Replacing the long-range repulsion in an 11-dot piece of the triangular lattice by a short-range lower bound

The dots, with one orbital each, lie on a triangular grid:

 1   2   3
   4   5   6
 7       8   9
  10  11

The 17 nearest-neighbour bonds are 1–2–3, 4–5–6, 8–9, 10–11, 1–4, 2–4, 2–5, 3–5, 3–6, 4–7, 5–8, 6–8, 6–9, 7–10 and 8–11. The Hamiltonian is H = −t Σ hᵢⱼ + U Σ nᵢ↑nᵢ↓ + Σ Vᵢⱼnᵢnⱼ, where hᵢⱼ = Σσ (c†ᵢσ cⱼσ + h.c.) hops along a bond. Here t = 1 and U = 4, so energies are in units of t. The last sum has each pair of dots once. At r spacings apart, Vᵢⱼ is 1/r rounded to 0.01.

E₀ is the lowest energy of this finite extended Hubbard model with three electrons. How much of the repulsion can a short-range model keep, while staying below it as an operator?

Bounds are rounded outwards (lower ones down, upper ones up), and the uniform repulsion W is rounded down. Errors come from the printed numbers.

Up to one-body terms the repulsion is ½Σᵢⱼ Vᵢⱼnᵢnⱼ, with Vᵢᵢ = U. Some of its rows are:
dot 1: 4.00, 1.00, 0.50, 1.00, 0.58, 0.38, 0.58, 0.38, 0.29, 0.38, 0.33
dot 2: 1.00, 4.00, 1.00, 1.00, 1.00, 0.58, 0.50, 0.50, 0.38, 0.38, 0.38
dot 3: 0.50, 1.00, 4.00, 0.58, 1.00, 1.00, 0.38, 0.58, 0.50, 0.33, 0.38
dot 4: 1.00, 1.00, 0.58, 4.00, 1.00, 0.50, 1.00, 0.58, 0.38, 0.58, 0.50
dot 5: 0.58, 1.00, 1.00, 1.00, 4.00, 1.00, 0.58, 1.00, 0.58, 0.50, 0.58
dot 7: 0.58, 0.50, 0.38, 1.00, 0.58, 0.38, 4.00, 0.50, 0.33, 1.00, 0.58

Put xᵢ = nᵢ − ρᵢ, with ρ = (0.27, 0.39, 0.23, 0.4, 0.4, 0.39, 0.11, 0.4, 0.27, 0.03, 0.11) rounded from the symmetry-averaged density of H's numerical ground state and adjusted so that Σxᵢ = 0; all eigenvalues below are on such neutral vectors. If V − W is positive semidefinite on them, dropping ½x·(V − W)x can only lower the energy. This is Onsager's argument, and it leaves the repulsion W and a one-body potential. The simpler model's ground state, tried in the full H, also gives an upper bound. A uniform on-site W can be as large as V's least eigenvalue, 2.601, whose charge pattern is (0.16, −0.04, −0.18, −0.45, 0.53, −0.04, 0.28, −0.45, 0.16, −0.26, 0.28). With W = 2.6, the dropped term's mean in H's numerical ground state is spread over V's eigenvectors as follows.

eigenvalue v | ⟨x²⟩ along it | ½(v − 2.6)⟨x²⟩
2.601 | 0.2935 | 0.0001
2.669 | 0.3114 | 0.011
2.765 | 0.3026 | 0.025
2.839 | 0.1499 | 0.018
2.930 | 0.3059 | 0.050
3.295 | 0.2781 | 0.097
3.404 | 0.1736 | 0.070
3.546 | 0.1915 | 0.091
4.740 | 0.1075 | 0.115
4.871 | 0.1162 | 0.132

A small semidefinite program then chooses, for each of three ranges, a W that is positive semidefinite on neutral vectors and makes that mean nearly least, and V − W ⪰ 0 is checked exactly after rounding. The table has one entry of each symmetry class where some W isn't 0.

dot or pair | V | W on-site | W up to one bond | W up to two bonds
1 | 4.00 | 3.00 | 3.46 | 3.67
2 | 4.00 | 2.56 | 3.35 | 3.51
3 | 4.00 | 2.75 | 3.16 | 3.62
4 | 4.00 | 2.56 | 3.31 | 3.45
5 | 4.00 | 2.46 | 3.18 | 3.36
7 | 4.00 | 2.96 | 3.15 | 3.48
10 | 4.00 | 1.62 | 3.27 | 3.26
1–2 | 1.00 | 0 | 0.50 | 0.63
1–4 | 1.00 | 0 | 0.46 | 0.60
2–3 | 1.00 | 0 | 0.33 | 0.59
2–4 | 1.00 | 0 | 0.43 | 0.54
2–5 | 1.00 | 0 | 0.30 | 0.46
3–5 | 1.00 | 0 | 0.22 | 0.51
4–5 | 1.00 | 0 | 0.34 | 0.43
4–7 | 1.00 | 0 | 0.34 | 0.51
7–10 | 1.00 | 0 | 0.34 | 0.56
1–3 | 0.50 | 0 | 0 | 0.19
1–5 | 0.58 | 0 | 0 | 0.13
1–7 | 0.58 | 0 | 0 | 0.27
2–6 | 0.58 | 0 | 0 | 0.11
2–7 | 0.50 | 0 | 0 | 0.11
2–8 | 0.50 | 0 | 0 | 0.03
3–4 | 0.58 | 0 | 0 | 0.14
4–8 | 0.58 | 0 | 0 | 0.06
4–10 | 0.58 | 0 | 0 | 0.12
5–7 | 0.58 | 0 | 0 | 0.07
7–11 | 0.58 | 0 | 0 | 0.10

Each interacting model's energy is certified by Cholesky factorization in every spin sector, in about 0.03 s. The best determinant found gives −6.571, which is 0.172 above the last row's upper bound. Errors are measured from that bound, as shares of this correlation energy.

W | largest eigenvalue of V − W | dropped term's mean in H's state | Σ⟨nᵢ↑nᵢ↓⟩ in the simpler model | E₀ ≥ | E₀ ≤ | lower bound's error
none (Hartree) | 4.87 | 3.507 | 0.18 | −10.985 | −6.037 | 2466%
uniform on-site | 2.27 | 0.609 | 0.09 | −7.442 | −6.525 | 406%
on-site | 2.47 | 0.532 | 0.09 | −7.602 | −6.468 | 499%
up to one bond | 0.93 | 0.130 | 0.12 | −6.878 | −6.740 | 78%
up to two bonds | 0.35 | 0.054 | 0.12 | −6.799 | −6.743 | 33%
all of V | 0.00 | 0.000 | 0.12 | −6.744 | −6.743 | –

A lower bound loses the dropped mean plus whatever the simpler model gains by relaxing: in the row “on-site”, 0.532 + 0.327 = 0.859. Cutting V off in the fluctuations x, while keeping the one-body potential, isn't safe. Taking U alone or U and the bonds' Vᵢⱼ as W leaves least eigenvalues of −1.40 and −1.38 in V − W, and gives energies of about −5.808 and −6.595, both above E₀.